An acceptor in a cubic valence band

The Luttinger parameters are γ₁ = 1, γ₂ = 0.3 and γ₃ = 0.2. With spin-3/2 matrices J, in effective atomic units, H = 0.875p² − 0.3Σ_a p_a²J_a² − 0.2Σ_(a<b) p_ap_b(J_aJ_b + J_bJ_a) − 1/r. Enclose E, the lowest level with F_z = L_z + J_z ≡ 3/2 mod 4 and even parity, in the 3D continuum.

Bounds, including intermediate ones, are rounded outwards (lower ones down, upper ones up); even an exact value may get a small safety margin. Gaps and percentages come from the printed numbers.

The bands' inverse masses are 0.4 and 1.6 along [001], and 0.6 and 1.4 along [111]. The kinetic energy is ½p·Gp for a 12×12 matrix G, whose symmetric choice has eigenvalues 0.02918 (×4), 1 (×2), 1.371 (×4) and 2.2 (×2). The momenta commute, so 0.4iε_abc J_c can be added to G_ab for free, which makes them 0.4 (×6), 0.8 (×4) and 3.2 (×2).

The kinetic energy is at least 0.1995p², and the sector's lowest Coulomb level has n = 1, so E ≥ −1/(2·0.399·1²) ≥ −1.2532. From above, the trial function e^(−λr) with nℓ, m, spin = 1s, 0, 3/2 has ⟨H⟩ = 0.5λ² − λ, and λ = 1 gives E ≤ −0.5.

To prove E ≥ ε, show that H − ε has no negative eigenvalue. For a share t of the kinetic energy, write H − ε = [t(p² + λ²)/2 − 1/r] + W. The bracket is diagonal in the Sturmians, which are Coulomb functions with the common exponent λ and ⟨1/r⟩ = 1. Its entries are tλn − 1, with n = radial nodes + ℓ + 1, so only the first few are negative. W is a sum of squares ‖Xψ‖². Projecting each Xψ on a few Sturmians can only lower it, and leaves a finite matrix (Bazley–Fox).

Take t = 0.39, λ = 1.95 and ε = −0.7415, so that W = ½p·(G − 0.39)p + 0.0000125. Drop the last term, which is positive. Let c₁ to c₈ be ψ's coefficients on (nℓ, m, spin) = (1s, 0, 3/2), (2s, 0, 3/2), (3s, 0, 3/2), (3d, 2, −1/2), (3d, 1, 1/2), (3d, 0, 3/2), (3d, −1, −3/2), (3d, −2, −1/2). The bracket is nonnegative on all others, and on these it gives
  −0.2395c₁² + 0.521c₂² + 1.2815c₃² + 1.2815c₄² + 1.2815c₅² + 1.2815c₆² + 1.2815c₇² + 1.2815c₈².
Projected on n ≤ 2, the term in p·(G − t)p adds
  0.4461(c₁ − (√3/3)c₃ + 0.9465c₄ − (80√3/183)c₅ + (20√6/61)c₆ + (20√3/183)c₈)²
  + 0.09766(c₄ − 0.7201c₅ + 0.05786c₆ − 0.8183c₈)²
  + 0.3371(c₅ − 0.001339c₆ + 0.2505c₇ + 0.01893c₈)²
  + 0.01422(c₆ + 0.007951c₇ + 0.4054c₈)²
  + 0.1349(c₇ − 0.01220c₈)²
  + 0.02339(c₈)².
The sum has the diagonal 0.207, 0.521, 1.43, 1.78, 1.93, 1.58, 1.44, 1.39. Eliminating c₈ down to c₁ gives the pivots 1.39, 1.44, 1.58, 1.87, 1.65, 1.37, 0.521, 0.011. With no negative pivots, E ≥ −0.7415.

Now every square is projected on n ≤ N + 1 and ℓ ≤ max ℓ + 1. The upper bound is Rayleigh–Ritz's on n ≤ N, with its own λ, and both are checked in interval arithmetic.
N | max ℓ | functions | λ | t | lower | upper | gap/binding | seconds, given λ
1 | 0 | 1 | 1.9 | 0.398 | −0.726 | −0.50 | 0.35 | 0.07
2 | 1 | 2 | 1.9 | 0.39 | −0.713 | −0.50 | 0.33 | 0.06
3 | 2 | 8 | 1.9 | 0.36 | −0.667 | −0.632 | 0.054 | 0.1
5 | 4 | 29 | 1.9 | 0.36 | −0.6514 | −0.6415 | 0.015 | 0.08
7 | 5 | 59 | 1.9 | 0.35 | −0.6475 | −0.64324 | 0.0066 | 0.1
10 | 6 | 156 | 1.9 | 0.35 | −0.6454 | −0.64377 | 0.0025 | 0.2
14 | 7 | 268 | 1.9 | 0.35 | −0.64448 | −0.64387 | 9.5e-4 | 0.5
20 | 8 | 640 | 1.9 | 0.35 | −0.64413 | −0.64391 | 3.4e-4 | 3
The binding energy obeys 0.64391 ≤ −E ≤ 0.64413, and relative gaps use its lower end. The earlier lower bounds fall short of the best upper one by 95% (G's least eigenvalue) and 15% (the worked projection).

Keeping only the lowest angular momenta, at N = 14 and the same λ, with t searched afresh:
max ℓ | its weight in ψ at N = 20 (uncertified) | lower | upper
0 | 0.8914 | −0.684 | −0.49
2 | 0.1073 | −0.6456 | −0.6414
4 | 0.0012 | −0.64453 | −0.64362

The best Ritz function's moments (uncertified), with the first trial's in brackets, are ⟨1/r⟩ ≈ 1.29 (1.00), ⟨r⟩ ≈ 1.21 (1.50), ⟨p²⟩ ≈ 2.06 (1.00), ⟨J_z⟩ ≈ 1.38 (1.50) and ⟨J_z²⟩ ≈ 2.10 (2.25).

Other levels, bounded the same way:
sector | level | lower | upper | level − E ≥ | ≤
F_z ≡ 1/2 mod 4, even | 1 | −0.64423 | −0.64389 | −0.00032 | 0.00024
F_z ≡ 3/2 mod 4, odd | 1 | −0.23121 | −0.23118 | 0.41270 | 0.41295
F_z ≡ 1/2 mod 4, odd | 1 | −0.23121 | −0.23118 | 0.41270 | 0.41295

Varying a factor on γ₂ and γ₃:
factor | binding at least | at most
0.3 | 0.50992 | 0.51012
0.6 | 0.54261 | 0.54284
0.9 | 0.60948 | 0.60977
1 | 0.64391 | 0.64413